12 particles with the Riesz repulsion 1/r² in a periodic 3D cell

12 identical classical particles lie in a periodic cell of volume 12, which is a 2 : 2 : 1 box. They and their images interact by v(r) = 1/r², in a uniform neutralizing background. Enclose e₀, the least value of the energy per particle e.

Bounds, including those on the frustration, are rounded outwards (lower ones down, upper ones up). Gaps come from the printed bounds.

The edges are 2.884, 2.884, 1.442, and the wave exp(2πik·x) with indices (n₁ n₂ n₃) has k² = q/8.32, where q = n₁² + n₂² + 4n₃². Take Ewald's split v = s + w with s = ∫ exp(−τr²) dτ over τ > π, and let a hat denote the Fourier transform. Then e = b + ½ Σ s(r) + ½ Σ m ŵ(k). The first sum is over a particle's partners and images, averaged over particles, and the second over k ≠ 0, with m = |Σ exp(2πik·x)|²/144. The constant is b = [−ŝ(0) − w(0)]/2 = −4.7124. Both sums are nonnegative, and a particle's own images give 0.000698, so e₀ ≥ −4.712.

A Bravais lattice fits if its reciprocal basis has integer indices with determinant ±12. The best found are:
basis | q | first three r (partners) | ½ Σ s | ½ Σ m ŵ | e, at most
(1 −2 −1) (3 0 0) (1 2 −1) | 9, 9, 9 | 1.02 (4), 1.075 (2), 1.226 (4) | 0.111 | 0.099 | −4.502
(2 −1 1) (1 2 1) (2 1 −1) | 9, 9, 9 | 0.969 (2), 1.075 (2), 1.082 (2) | 0.1183 | 0.1032 | −4.490
(2 0 1) (2 0 −1) (0 3 1) | 8, 8, 13 | 0.962 (2), 1.127 (8), 1.442 (4) | 0.119 | 0.109 | −4.484
(0 2 1) (1 −2 1) (3 0 0) | 8, 9, 9 | 1.02 (6), 1.178 (2), 1.442 (8) | 0.1224 | 0.1102 | −4.479
None of 304 numerical descents beats the first.

Following Delsarte and Yudin, move a function g(x) = Σ g_k cos(2πk·x)/12 from the first sum to the second. Both stay nonnegative if g lies below s summed over images and g_k ≥ −ŵ(k), and the bound rises by [g₀ − g(0)]/2. Linear programs find g, and Taylor bounds on boxes prove the inequality. Gaps are relative to the 0.210 between b and the upper bound. Unused waves have g_k = 0, so their ½ Σ m ŵ is dropped, which is listed for the best trial on the same scale. The relaxed (dual) optimum can give an unused wave an impossible m ≤ −0.002, and the first with k² < 5.5 is named.
q up to | waves | lower bound | gap | dropped | violated | seconds
2 | 8 | −4.685 | 87% | 47% | m(0 0 1) = −0.83 | 0.3
6 | 38 | −4.622 | 57% | 47% | m(2 0 1) = −0.12 | 0.5
10 | 78 | −4.551 | 23% | 7.6% | m(3 1 1) = −0.014 | 0.3
20 | 192 | −4.525 | 11% | under 0.1% | m(4 1 1) = −0.21 | 0.5
30 | 364 | −4.520 | 8.6% | under 0.1% | m(0 0 3) = −0.021 | 1.4
40 | 518 | −4.520 | 8.6% | under 0.1% | m(5 4 0) = −0.079 | 1.8
So −4.520 ≤ e₀ ≤ −4.502.

Some waves of the best certificate, with m averaged over those related by symmetry (uncertified; 0 means zero within the solvers' tolerance):
indices | number | q | k | ŵ | ŵ + g_k | m, relaxed | m, trial
(1 0 0) | 4 | 1 | 0.347 | 3.49 | 3.69 | 0 | 0
(1 1 0) | 4 | 2 | 0.490 | 1.40 | 1.50 | 0 | 0
(0 0 1) | 2 | 4 | 0.693 | 0.372 | 0.341 | 0 | 0
(2 0 0) | 4 | 4 | 0.693 | 0.372 | 0.375 | 0 | 0
(1 0 1) | 8 | 5 | 0.775 | 0.211 | 0.164 | 0 | 0
(2 1 0) | 8 | 5 | 0.775 | 0.211 | 0.193 | 0 | 0
(1 1 1) | 8 | 6 | 0.849 | 0.123 | 0.0771 | 0 | 0
(2 0 1) | 8 | 8 | 0.981 | 0.0448 | 0.0060 | 0 | 0
(2 2 0) | 4 | 8 | 0.981 | 0.0448 | 0.019 | 0 | 0
(2 1 1) | 16 | 9 | 1.040 | 0.0276 | 0 | 0.27 | 0.25
(3 0 0) | 4 | 9 | 1.040 | 0.0276 | 0 | 0.13 | 0.50
(3 1 0) | 8 | 10 | 1.096 | 0.0172 | 0 | 0.14 | 0
(2 2 1) | 8 | 12 | 1.201 | 0.00683 | 0 | 0.44 | 0.50
(3 0 1) | 8 | 13 | 1.250 | 0.00435 | 0 | 0.099 | 0
(3 2 0) | 8 | 13 | 1.250 | 0.00435 | 0 | 0.068 | 0
(3 1 1) | 16 | 14 | 1.297 | 0.00278 | 0.00052 | 0 | 0
(4 2 1) | 16 | 24 | 1.698 | 3.83×10⁻⁵ | 0.0030 | 0 | 0.25
Over all waves, and from unrounded values, the trial's ½ Σ (ŵ + g_k) m is 40% of the gap, with 35% from (4 2 1), and its pairs' s − g is the rest.

The infinite fcc crystal has e = −4.5372. This cell provably frustrates it, by between 0.017 and 0.036 per particle.